One electron in CH₄⁹⁺, with neighbouring nuclei 0.8 bohr apart

Nuclei of charges 6, 1, 1, 1 and 1 are fixed with the last four 0.8 bohr from the first, along ±x and ±y. In atomic units and in the continuum, an electron has h = −∇²/2 − Σ Zₖ/rₖ. Bound its lowest level E.

Final and intermediate bounds are rounded outwards (lower ones down, upper ones up), with their coefficients rounded in the safe direction and distances between nuclei down. Gaps come from the printed bounds.

1. The united atom. With kinetic shares 3/5, 1/10, 1/10, 1/10, 1/10, h is an average of atoms of charge 10, so E ≥ −10²/2 = −50.

2. One function on each nucleus. With K = (κ² − ∇²)/2, each 1/rₖ is K/κ on e^(−κrₖ) and at most K/(2κ) on its K-orthogonal complement (Coulomb Sturmians). In K's inner product their normalized overlap is S = (1 + κd)e^(−κd) at distance d. So h's nth level is at least −κ²/2 if Σ Zₖ + λₙ ≤ 2κ, where λₙ is the nth largest eigenvalue of SₖₗZₗ.
At κ = 8.01, S is at most 0.0123 (d = 0.8), 0.0012 (d = 0.8√2) and 0.0001 (d = 1.6), and λ₁ is at most the largest row sum with the weights 1, 0.015, 0.015, 0.015, 0.015:
nucleus 1: 6 + 0.06·0.0123 ≤ 6.001
nuclei 2, 3, 4 and 5: 1 + (6·0.0123 + 0.03·0.0012 + 0.015·0.0001)/0.015 ≤ 5.923
As 10 + 6.001 ≤ 2·8.01, E ≥ −8.01²/2 ≥ −32.09.

3. A ball around each nucleus. For any vector field F, −∇² ≥ div F − F². Take F outward, of size Z(1 − x²) with x = r/a, in disjoint balls of radius a, and zero outside. In a ball that leaves the potential −W, with W ≤ Z²(1 − x²)²/2 + 2Zx/a + Σ Zₖ/(dₖ − ax), summed over the other nuclei at distances dₖ. That sum is convex, so it lies below its chord. The resulting quartic is convex for x ≥ 0.6, and below that x² − x⁴/2 ≥ 0.82x². Outside the balls the attraction is harmonic, so it peaks on a surface, where it's below W. Hence E ≥ −max W.
Nucleus 1, a = 0.52: the chord runs from 4/0.8 = 5 to 4/0.28 ≤ 14.29, so
W ≤ 23 + 32.37x − 36x² + 18x⁴ ≤ max(23 + 32.37²/(4·29.52), 37.37) = 37.37.
Nuclei 2, 3, 4 and 5, a = 0.28: the chord runs from 6/0.8 + 2/1.131 + 1/1.6 ≤ 9.894 to 6/0.52 + 2/0.851 + 1/1.32 ≤ 14.65, so
W ≤ 10.394 + 11.90x − x² + x⁴/2 ≤ max(10.394 + 0.6·11.90 − 0.36·0.82, 21.794) ≤ 21.80.
So E ≥ −37.37.

4. A trial state. Put e^(−s) at nucleus 1, with s = 6r. Its kinetic energy is (1/2)·6², and its potential is 6·v(s), with v = 1/s − (1/s + 1)e^(−2s).
Charge 6 at the centre: v = 1.
Charge 4 at distance 0.8: s = 4.8 and v ≥ 0.20825.
So E ≤ (1/2)·6² − 6·(6 + 4·0.20825) ≤ −22.99.

Result: −32.09 ≤ E ≤ −22.99. Relative to the trial state's total binding, 22.99, the gaps are 117% (united atom), 39.6% (Sturmians) and 62.5% (balls). The nuclei repel by 24/0.8 + 4/(0.8√2) + 2/1.6 ≥ 34.78, so the total is at least 2.69, above the −18 of separated nuclei.

Second case. Nuclei of charges 6, 1, 1, 1 and 1 are fixed with the last four 1.65 bohr from the first, along ±x and ±y.

1. The united atom. As in the last case.

2. A ball around each nucleus.
Nucleus 1, a = 1.0725: the chord runs from 4/1.65 ≤ 2.425 to 4/0.5775 ≤ 6.927, so
W ≤ 20.425 + 15.70x − 36x² + 18x⁴ ≤ max(20.425 + 15.70²/(4·29.52), 18.125) ≤ 22.52.
Nuclei 2, 3, 4 and 5, a = 0.5775: the chord runs from 6/1.65 + 2/2.333 + 1/3.3 ≤ 4.797 to 6/1.0725 + 2/1.7555 + 1/2.7225 ≤ 7.101, so
W ≤ 5.297 + 5.768x − x² + x⁴/2 ≤ max(5.297 + 0.6·5.768 − 0.36·0.82, 10.565) ≤ 10.57.
So E ≥ −22.52.

3. A trial state. Put e^(−s) at nucleus 1, with s = 6r. Its kinetic energy is (1/2)·6², and its potential is 6·v(s), with v = 1/s − (1/s + 1)e^(−2s).
Charge 6 at the centre: v = 1.
Charge 4 at distance 1.65: s = 9.9 and v ≥ 0.10101.
So E ≤ (1/2)·6² − 6·(6 + 4·0.10101) ≤ −20.42.

Result: −22.52 ≤ E ≤ −20.42. Relative to the trial state's total binding, 20.42, the gaps are 145% (united atom) and 10.3% (balls). The nuclei repel by 24/1.65 + 4/(1.65√2) + 2/3.3 ≥ 16.86, so the total is at least −5.66, above the −18 of separated nuclei.

Third case. Nuclei of charges 6, 1, 1, 1 and 1 are fixed with the last four 3 bohr from the first, along ±x and ±y.

1. The united atom. As in the last case.

2. A ball around each nucleus.
Nucleus 1, a = 1.95: the chord runs from 4/3 ≤ 1.334 to 4/1.05 ≤ 3.810, so
W ≤ 19.334 + 8.630x − 36x² + 18x⁴ ≤ max(19.334 + 8.630²/(4·29.52), 9.964) ≤ 19.97.
Nuclei 2, 3, 4 and 5, a = 1.05: the chord runs from 6/3 + 2/4.242 + 1/6 ≤ 2.639 to 6/1.95 + 2/3.192 + 1/4.95 ≤ 3.906, so
W ≤ 3.139 + 3.172x − x² + x⁴/2 ≤ max(3.139 + 0.6·3.172 − 0.36·0.82, 5.811) ≤ 5.82.
So E ≥ −19.97.

3. A trial state. Put e^(−s) at nucleus 1, with s = 6r. Its kinetic energy is (1/2)·6², and its potential is 6·v(s), with v = 1/s − (1/s + 1)e^(−2s).
Charge 6 at the centre: v = 1.
Charge 4 at distance 3: s = 18 and v ≥ 0.055555.
So E ≤ (1/2)·6² − 6·(6 + 4·0.055555) ≤ −19.33.

Result: −19.97 ≤ E ≤ −19.33. Relative to the trial state's total binding, 19.33, the gaps are 159% (united atom) and 3.3% (balls). The nuclei repel by 24/3 + 4/(3√2) + 2/6 ≥ 9.27, so the total is at least −10.7, above the −18 of separated nuclei.